H₆⁵⁺ as a pentagonal pyramid: a lower bound from the local energy of a combination of Slater functions

An electron moves around these fixed nuclei, with positions (x, y, z) in bohr:
  1: charge 1 at (0, 0, 0.64)
  2: charge 1 at (1.19, 0, −0.13)
  3: charge 1 at (0.37, 1.13, −0.13)
  4: charge 1 at (−0.96, 0.7, −0.13)
  5: charge 1 at (−0.96, −0.7, −0.13)
  6: charge 1 at (0.37, −1.13, −0.13)
E is the ground-state energy. In atomic units, without the constant repulsion between the nuclei, H = −∇²/2 + V, where V is the sum over the nuclei of −(charge)/(distance from the nucleus). Write Δ for ∇².
A variational calculation with many Gaussians gives E ≈ −4.1825 (computed). The task is to prove a lower bound without a basis set.

Terms that are alike share a coefficient, and are written as sums:
  Σ is over all the nuclei
  Σ_A is over nucleus 1
  Σ_B is over nuclei 2, 3, 4, 5 and 6
  Σ_K is over the pairs (1, 2), (1, 3), (1, 4), (1, 5) and (1, 6), 1.4 apart
  Σ_L is over the pairs (2, 3), (2, 6), (3, 4), (4, 5) and (5, 6), 1.4 apart
Inside a sum, a is the electron's distance from the first nucleus and b from the second. So |∇a| = 1 and Δa = 2/a, and c = ∇a·∇b is the cosine of the angle between the directions to the two nuclei. Also r² = x² + y² + z².

For a positive function P, which may have cusps but no kink across a surface, the local energy of φ = P is
  W = Hφ/φ = V − ΔP/(2P).
For any state ψ, integration by parts gives ⟨ψ|H − W|ψ⟩ = ∫|∇ψ − ψ∇φ/φ|²/2 ≥ 0, so E ≥ inf W (Barta's inequality). If P is a linear combination of fixed functions, W ≥ a given bound is one linear constraint on the coefficients for each point, so the best bound comes from linear programs, and needs no integrals. Only a few constraints are active. Adding a multiple of f to P changes W at the rate ((V − W)f − Δf/2)/P. The sum of these rates, weighted by the active constraints' Lagrange multipliers, is the rate at which the best bound starts to change, so it gives the coefficient's sign. The exception is an f that outgrows P far away, as a negative coefficient would then make P negative. Limits are for ε → 0⁺. Where W diverges, the constraint is that its leading coefficient is not negative, and the rates are those of that coefficient. The rates use the printed coefficients. Multipliers and optimized values are only computed. The multipliers add up to 1, apart from those where W diverges, and negligible ones are left out. “Proved” means that P > 0 and W ≥ the bound were verified for all configurations by interval arithmetic on boxes, with 1/r as a coordinate far away, and with each pole bounded through its coefficient. Proved bounds are rounded down, and the gaps and their percentages come from the bounds and E as printed.

Far away, W tends to −k²/2 if P falls off as exp(−kr), so the bound can only approach E if k ≤ √(−2E) ≈ 2.89. Start with equal orbitals on all the nuclei, P = Σ(exp(−2.4a)). At a nucleus, W has a pole with coefficient 2.4/P minus the charge. For one nucleus of each kind:
  nucleus 1: P ≈ 1.167, coefficient 1.057
  nucleus 2: P ≈ 1.112, coefficient 1.158
No pole is negative, and E ≥ −5.99 is proved, which leaves a gap of 1.8 to the computed E. W is lowest at (0, 0, −0.2), 0.84 from nucleus 1, which is constraint (1).

Each new term comes from a scan of simple ones, with exponents and constants sized from the variational calculation. Every candidate in turn is added, with all the coefficients roughly optimized, and is set aside if that fails or makes them very large. One of the rest is picked by how close its bound comes to the computed E, with a penalty for a long formula. The other candidates shown are sampled afterwards, favouring those that gain, but leaving out any that beat it or nearly tie. Pairs of the candidates shown are tried too, though some may be skipped. A pair is kept only if it looks clearly better than those tried that include the term picked and have no tiny coefficient. The search also tries dropping a term that it added earlier. These tries are reported only when they are adopted.

Round 1. About 80 candidates are tried for a term βf, including these:
  f = Σ_A(exp(−2.4a)), Δf = Σ_A((5.76 − 4.8/a) exp(−2.4a)).
  f = Σ_K(exp(−1.2a − 1.2b)), Δf = Σ_K((−2.4/a − 2.4/b + 2.88(1 + c)) exp(−1.2a − 1.2b)).
  f = Σ_B(exp(−4a)), Δf = Σ_B((16 − 8/a) exp(−4a)).
  f = Σ_A(exp(−2.4a)/(3 + a)), Δf = Σ_A((−4.8/(a(3 + a)) + 5.76/(3 + a) − 2/(a(3 + a)²) + 4.8/(3 + a)² + 2/(3 + a)³) exp(−2.4a)).
  f = exp(−2.4√(3 + r²)), Δf = (5.76r²/(3 + r²) + 2.4r²/((3 + r²)√(3 + r²)) − 7.2/√(3 + r²)) exp(−2.4√(3 + r²)).
With all the coefficients optimized again:
  f | rate at (1) | best β | bound
  Σ_A(exp(−2.4a)) | 0.18 | 4.2 | −5.78
  Σ_K(exp(−1.2a − 1.2b)) | 1.6 | 22 | −4.84
  Σ_B(exp(−4a)) | −0.41 | −0.43 | −5.80
  Σ_A(exp(−2.4a)/(3 + a)) | 0.016 | 4.4 | −5.96
  exp(−2.4√(3 + r²)) | 0.095 | 54 | −4.76
Keep exp(−2.4√(3 + r²)), so that P = Σ(exp(−2.4a)) + β exp(−2.4√(3 + r²)).
With β = 54, E ≥ −4.76 is proved, which leaves a gap of 0.58.
At the optimum, the active constraints are:
  (1) (0, 0, 0.3), 0.34 from nucleus 1: multiplier 0.74
  (2) (0.7, 0, 0.1), 0.54 from nucleus 2: multiplier 0.26

Round 2. About 80 candidates are tried for a term γf, including these:
  f = Σ_A(exp(−2.4a)/(3 + a)).
  f = Σ_K(exp(−2.4b)/(3 + a)), Δf = Σ_K((−4.8/(b(3 + a)) + 5.76/(3 + a) − 2/(a(3 + a)²) + 4.8c/(3 + a)² + 2/(3 + a)³) exp(−2.4b)).
  f = Σ_K(exp(−1.2a − 1.2b)).
  f = Σ_K((a + b)² exp(−1.2a − 1.2b)), Δf = Σ_K((4(a + b)/a − 2.4(a + b)²/a + 4(a + b)/b − 2.4(a + b)²/b + 4(1 + c) − 9.6(1 + c)(a + b) + 2.88(1 + c)(a + b)²) exp(−1.2a − 1.2b)). It outgrows P far away, so γ ≥ 0.
  f = Σ_K((a − b) exp(−2.4a)), Δf = Σ_K((2/a − 2/b − 9.6 + 4.8b/a + 5.76a − 5.76b + 4.8c) exp(−2.4a)).
  f = Σ_B(a³ exp(−2.4a)), Δf = Σ_B((12a − 19.2a² + 5.76a³) exp(−2.4a)). It outgrows P far away, so γ ≥ 0.
With all the coefficients optimized again:
  f | rates at (1), (2) | weighted sum | best γ | bound
  Σ_A(exp(−2.4a)/(3 + a)) | 0.19, −0.042 | 0.13 | 0.44 | −4.73
  Σ_K(exp(−2.4b)/(3 + a)) | −0.10, 0.027 | −0.067 | −0.30 | −4.75
  Σ_K(exp(−1.2a − 1.2b)) | 0.69, 0.28 | 0.58 | 2.1 | −4.60
  Σ_K((a + b)² exp(−1.2a − 1.2b)) | −2.3, −0.61 | −1.9 | no gain (meaning under about 1% of what is left to gain)
  Σ_K((a − b) exp(−2.4a)) | −1.2, 1.3 | −0.55 | −0.038 | −4.75
  Σ_B(a³ exp(−2.4a)) | −0.39, −0.31 | −0.37 | no gain
Keep Σ_K(exp(−1.2a − 1.2b)), so that P = Σ(exp(−2.4a)) + β exp(−2.4√(3 + r²)) + γ Σ_K(exp(−1.2a − 1.2b)).
With γ = 2 and β = 80, E ≥ −4.61 is proved, which leaves a gap of 0.43.
At the optimum, the active constraint is:
  (1) (0.86, 0.34, −0.19), 0.48 from nucleus 2: multiplier 1

Round 3. About 80 candidates are tried for a term δf, including these:
  f = Σ_L(exp(−1.2a − 1.2b)), Δf = Σ_L((−2.4/a − 2.4/b + 2.88(1 + c)) exp(−1.2a − 1.2b)).
  f = Σ_B(a exp(−6a)), Δf = Σ_B((2/a − 24 + 36a) exp(−6a)).
  f = Σ_L(exp(−2a − 2b)), Δf = Σ_L((−4/a − 4/b + 8 + 8c) exp(−2a − 2b)).
  f = Σ_B(a exp(−4a)), Δf = Σ_B((2/a − 16 + 16a) exp(−4a)).
With all the coefficients optimized again:
  f | rate at (1) | best δ | bound
  Σ_L(exp(−1.2a − 1.2b)) | 0.23 | 2.6 | −4.40
  Σ_B(a exp(−6a)) | 0.011 | no gain
  Σ_L(exp(−2a − 2b)) | 0.15 | 5.0 | −4.39
  Σ_B(a exp(−4a)) | 0.10 | 0.55 | −4.56
Keep Σ_L(exp(−2a − 2b)), so that P = Σ(exp(−2.4a)) + β exp(−2.4√(3 + r²)) + γ Σ_K(exp(−1.2a − 1.2b)) + δ Σ_L(exp(−2a − 2b)).
With δ = 5, γ = 2.5 and β = 116, E ≥ −4.39 is proved, which leaves a gap of 0.21.
At the optimum, the active constraints are:
  (1) (0.6, 0, −0.2), 0.59 from nucleus 2: multiplier 0.69
  (2) (1, 0, −0.6), 0.51 from nucleus 2: multiplier 0.2
  (3) (0, 0, 0.83), 0.19 from nucleus 1: multiplier 0.11

Round 4. So far k = 2.4. Try other values in P = Σ(exp(−ka)) + β exp(−k√(3 + r²)) + γ Σ_K(exp(−0.5ka − 0.5kb)) + δ Σ_L(exp(−2a − 2b)), optimizing the coefficients for each:
  k = 2: −4.569
  k = 2.3: set aside (meaning that the optimization failed, or made a coefficient far larger)
  k = 2.4: −4.387
  k = 2.5: −4.377
  k = 2.7: set aside
  k = 2.8: set aside
Keep k = 2.5, so that P = Σ(exp(−2.5a)) + β exp(−2.5√(3 + r²)) + γ Σ_K(exp(−1.25a − 1.25b)) + δ Σ_L(exp(−2a − 2b)).
With δ = 4, γ = 2 and β = 130, E ≥ −4.381 is proved, which leaves a gap of 0.20.
At the optimum, the active constraints are:
  (1) (0.93, 0, −0.57), 0.51 from nucleus 2: multiplier 0.65
  (2) (0.65, 0, −0.12), 0.54 from nucleus 2: multiplier 0.22
  (3) (0, 0, 0.33), 0.31 from nucleus 1: multiplier 0.13

Round 5. About 70 candidates are tried for a term ηf, including these:
  f = Σ_K(exp(−2a − 2b)), Δf = Σ_K((−4/a − 4/b + 8 + 8c) exp(−2a − 2b)).
  f = Σ_B(exp(−4a)).
  f = Σ_L(exp(−3a − 3b)), Δf = Σ_L((−6/a − 6/b + 18 + 18c) exp(−3a − 3b)).
  f = r² exp(−2.5√(1 + r²)), Δf = (6 + 6.25r⁴/(1 + r²) + 2.5r⁴/((1 + r²)√(1 + r²)) − 17.5r²/√(1 + r²)) exp(−2.5√(1 + r²)). It outgrows P far away, so η ≥ 0.
  f = Σ_A(exp(−4a)), Δf = Σ_A((16 − 8/a) exp(−4a)).
  f = Σ_L(ab exp(−1.25a − 1.25b)), Δf = Σ_L((2a/b + 2b/a − 2.5a(2 + c) − 2.5b(2 + c) + 2c + 3.125ab(1 + c)) exp(−1.25a − 1.25b)). It outgrows P far away, so η ≥ 0.
  f = Σ_K((b − a) exp(−2.5b)), Δf = Σ_K((−2/a + 2/b − 10 + 5a/b − 6.25a + 6.25b + 5c) exp(−2.5b)).
With all the coefficients optimized again:
  f | rates at (1), (2), (3) | weighted sum | best η | bound
  Σ_K(exp(−2a − 2b)) | −0.030, 0.016, 0.15 | 0.0035 | 1.3 | −4.374
  Σ_B(exp(−4a)) | −0.10, −0.13, −0.062 | −0.10 | −0.40 | −4.335
  Σ_L(exp(−3a − 3b)) | −0.011, −0.0016, −0.0068 | −0.0084 | −11 | −4.319
  r² exp(−2.5√(1 + r²)) | 0.0094, −0.017, −0.047 | −0.0037 | no gain
  Σ_A(exp(−4a)) | −0.0081, −0.036, 0.16 | 0.0076 | no gain
  Σ_L(ab exp(−1.25a − 1.25b)) | −0.012, −0.055, −0.16 | −0.041 | no gain
  Σ_K((b − a) exp(−2.5b)) | −0.076, 0.38, 0.11 | 0.049 | 0.21 | −4.369
Keep Σ_L(exp(−3a − 3b)), so that P = Σ(exp(−2.5a)) + β exp(−2.5√(3 + r²)) + γ Σ_K(exp(−1.25a − 1.25b)) + δ Σ_L(exp(−2a − 2b)) + η Σ_L(exp(−3a − 3b)).
With η = −11, δ = 7.3, γ = 2.7 and β = 130, E ≥ −4.323 is proved, which leaves a gap of 0.14.
At the optimum, the active constraints are:
  (1) (0.6, 0, −0.2), 0.59 from nucleus 2: multiplier 0.31
  (2) (0.62, 0.32, −0.16), 0.65 from nucleus 2: multiplier 0.29
  (3) (0, 0, 0.94), 0.30 from nucleus 1: multiplier 0.26
  (4) (1.4, 0, −0.8), 0.70 from nucleus 2: multiplier 0.08
  (5) (0, 0, 0.2), 0.44 from nucleus 1: multiplier 0.06

Round 6. About 70 candidates are tried for a term ζf, including these:
  f = exp(−4√(3 + r²)), Δf = (16r²/(3 + r²) + 4r²/((3 + r²)√(3 + r²)) − 12/√(3 + r²)) exp(−4√(3 + r²)).
  f = Σ_B(exp(−4a)).
  f = Σ_K(exp(−1.25a − 1.25b)/(a + b)), Δf = Σ_K((−2.5/(a(a + b)) − 2.5/(b(a + b)) + 3.125(1 + c)/(a + b) − 2/(a(a + b)²) − 2/(b(a + b)²) + 5(1 + c)/(a + b)² + 4(1 + c)/(a + b)³) exp(−1.25a − 1.25b)).
  f = Σ_A(exp(−4a)).
  f = Σ_B(exp(−2.5a)), Δf = Σ_B((6.25 − 5/a) exp(−2.5a)).
  f = Σ_L(exp(−2.5b)/(1 + a) + exp(−2.5a)/(1 + b)), Δf = Σ_L((−5/(a(1 + b)) + 6.25/(1 + b) − 2/(b(1 + b)²) + 5c/(1 + b)² + 2/(1 + b)³) exp(−2.5a) + (−5/(b(1 + a)) + 6.25/(1 + a) − 2/(a(1 + a)²) + 5c/(1 + a)² + 2/(1 + a)³) exp(−2.5b)).
  f = Σ_B(exp(−2.5a)/(1 + a)), Δf = Σ_B((−5/(a(1 + a)) + 6.25/(1 + a) − 2/(a(1 + a)²) + 5/(1 + a)² + 2/(1 + a)³) exp(−2.5a)).
With all the coefficients optimized again:
  f | rates at (1), (2), (3), (4), (5) | weighted sum | best ζ | bound
  exp(−4√(3 + r²)) | 0.00020, 0.00014, −0.00015, −0.00011, 0.00030 | 0.000073 | 120 | −4.315
  Σ_B(exp(−4a)) | −0.12, −0.14, −0.023, −0.15, −0.059 | −0.099 | −0.28 | −4.293
  Σ_K(exp(−1.25a − 1.25b)/(a + b)) | −0.012, −0.024, −0.073, −0.042, 0.083 | −0.028 | −0.34 | −4.314
  Σ_A(exp(−4a)) | −0.029, −0.027, 0.34, −0.0022, −0.038 | 0.069 | 0.18 | −4.314
  Σ_B(exp(−2.5a)) | −0.12, −0.14, −0.12, 0.12, −0.17 | −0.11 | −0.11 | −4.313
  Σ_L(exp(−2.5b)/(1 + a) + exp(−2.5a)/(1 + b)) | −0.073, −0.055, −0.11, 0.0028, −0.17 | −0.077 | −0.33 | −4.311
  Σ_B(exp(−2.5a)/(1 + a)) | −0.12, −0.14, −0.057, −0.047, −0.10 | −0.10 | −0.34 | −4.288
Keep Σ_B(exp(−2.5a)/(1 + a)), so that P = Σ(exp(−2.5a)) + β exp(−2.5√(3 + r²)) + γ Σ_K(exp(−1.25a − 1.25b)) + δ Σ_L(exp(−2a − 2b)) + η Σ_L(exp(−3a − 3b)) + ζ Σ_B(exp(−2.5a)/(1 + a)).
With ζ = −0.35, η = −11, δ = 7, γ = 2.53 and β = 120, E ≥ −4.291 is proved, which leaves a gap of 0.11.

So far, P = Σ(exp(−2.5a)) + 120 exp(−2.5√(3 + r²)) + 2.53 Σ_K(exp(−1.25a − 1.25b)) + 7 Σ_L(exp(−2a − 2b)) − 11 Σ_L(exp(−3a − 3b)) − 0.35 Σ_B(exp(−2.5a)/(1 + a))
gives E ≥ −4.291. The gap is 2.6% of the binding energy, −E.

The search went further. Those steps are left out, as each gained little or was not proved, but they did lead to a better bound. The best one proved is E ≥ −4.28, which leaves a gap of 0.098, and comes from
  P = Σ(exp(−2.5a)) + 88 exp(−2.5√(3 + r²)) + 1.7 Σ_K(exp(−1.25a − 1.25b)) + 6 Σ_L(exp(−2a − 2b)) − 9 Σ_L(exp(−3a − 3b)) − 0.4 Σ_B(exp(−2.5a)/(1 + a)) + 3 exp(−2.5√(1 + r²)).